Ground-state phase diagram of the 4-state Potts model on the diamond lattice

The infinite diamond lattice has sites (0,0,0), (1,1,1), repeated with periods (2,2,0), (2,0,2) and (0,2,2), with metric R² = x² + y² + z². Each site has one of 4 colours s, and H = Σ J δ(sᵢ, sⱼ), counting each pair once, with couplings labelled by symmetry class.

class | R² | example | pairs per site
1 | 3 | (0,0,0) to (1,1,1) | 2
2 | 8 | (0,0,0) to (2,2,0) | 6

Bound the ground-state energy per site, E₀, for all real J₁ and J₂.

With spatial averages P = ⟨δ(sᵢ, sⱼ)⟩, the energy per site is E = 2J₁P₁ + 6J₂P₂. An inequality that holds in every state of a small cluster can be averaged over all the cluster's symmetry images. That makes it a linear constraint on these moments in any configuration, periodic or not. Below, a, b, c, … are the values on a cluster's sites, in order, and brackets give the classes of their pairs.

On the triangle a (0,0,0), b (2,2,0), c (1,1,1) [ac, bc in class 1; ab in 2], weights 1, 1, −1 give ⟨Σ N²⟩ = 3 − 4P₁ + 2P₂ ≥ 1, or L₁ = 1 − 2P₁ + P₂ ≥ 0. Here N is the total weight of the sites of one colour, and 4 integers with a given sum have the least Σ N² when as equal as possible.
On the centred tetrahedron a (0,0,0), b (2,2,0), c (1,1,1), d (2,0,2), e (0,2,2) [ac, bc, cd, ce in 1; ab, ad, ae, bd, be, de in 2], unit weights give ⟨Σ N²⟩ = 5 + 8P₁ + 12P₂ ≥ 4+1+1+1, or L₂ = −1 + 4P₁ + 6P₂ ≥ 0.
On the sites of L₂, weights 1, 1, −1, 1, 1 give ⟨Σ N²⟩ = 5 − 8P₁ + 12P₂ ≥ 1+1+1, or L₃ = 1 − 4P₁ + 6P₂ ≥ 0.
On the sites of L₂, weights 1, 1, −2, 1, 1 give ⟨Σ N²⟩ = 8 − 16P₁ + 12P₂ ≥ 1+1, or L₄ = 3 − 8P₁ + 6P₂ ≥ 0.

These, with the obvious P₁ ≥ 0 and 1 − P₂ ≥ 0, enclose a polygon with 6 vertices. As E is linear, its least value at a vertex bounds E₀ from below.

vertex | k with Lₖ = 0 | P₁ | P₂ | E
I | 1 | 1 | 1 | 2J₁ + 6J₂
II | – | 0 | 1 | 6J₂
III | 1, 4 | 3/4 | 1/2 | (3J₁ + 6J₂)/2
IV | 3, 4 | 1/2 | 1/6 | J₁ + J₂
V | 2, 3 | 1/4 | 0 | J₁/2
VI | 2 | 0 | 1/6 | J₂

Periodic structures realize these:
I: colour 1 everywhere.
II: colour 1 where x ≡ 0 mod 2; otherwise colour 2 (2-site cell).
III: colour 1 where x + y − z ≡ 0, 1 mod 8; otherwise colour 2 (4-site cell).
IV: colour 1 where x − z ≡ 0 mod 3; colour 2 for 2; otherwise colour 3 (6-site cell).
V: colour 1 at (0,0,0), (3,1,3); colour 2 at (0,2,2), (1,3,3); colour 3 at (1,1,1), (2,0,2); otherwise colour 4, with periods (4,0,0), (0,4,0), (0,0,4) (8-site cell).
VI: colour 1 at (0,0,0), (1,5,1); colour 2 at (3,3,1), (0,2,2); colour 3 at (2,2,0), (1,3,3); otherwise colour 4, with periods (2,0,2), (2,4,−2), (−2,4,2) (8-site cell).

As all 6 are realized, the bound is always exact. A realized vertex is a ground state wherever no adjacent vertex (in brackets) is lower:
I: J₁ ≤ 0 (II), J₁ + 6J₂ ≤ 0 (III).
II: J₁ ≥ 0 (I), J₂ ≤ 0 (VI).
III: J₁ + 6J₂ ≥ 0 (I), J₁ + 4J₂ ≤ 0 (IV).
IV: J₁ + 4J₂ ≥ 0 (III), J₁ + 2J₂ ≤ 0 (V).
V: J₁ + 2J₂ ≥ 0 (IV), 2J₂ ≥ J₁ (VI).
VI: J₂ ≥ 0 (II), J₁ ≥ 2J₂ (V).

The last table starts from the box in which each moment has its own range, and admits the Lₖ by cluster size. It counts the region's vertices and those that a structure realizes. The searches whose results were kept took 0.4 s.

inequalities | vertices | realized | relative area
none | 4 | 2 | 1.45
up to 3 sites | 4 | 2 | 1.09
up to 5 sites | 6 | 6 | 1.00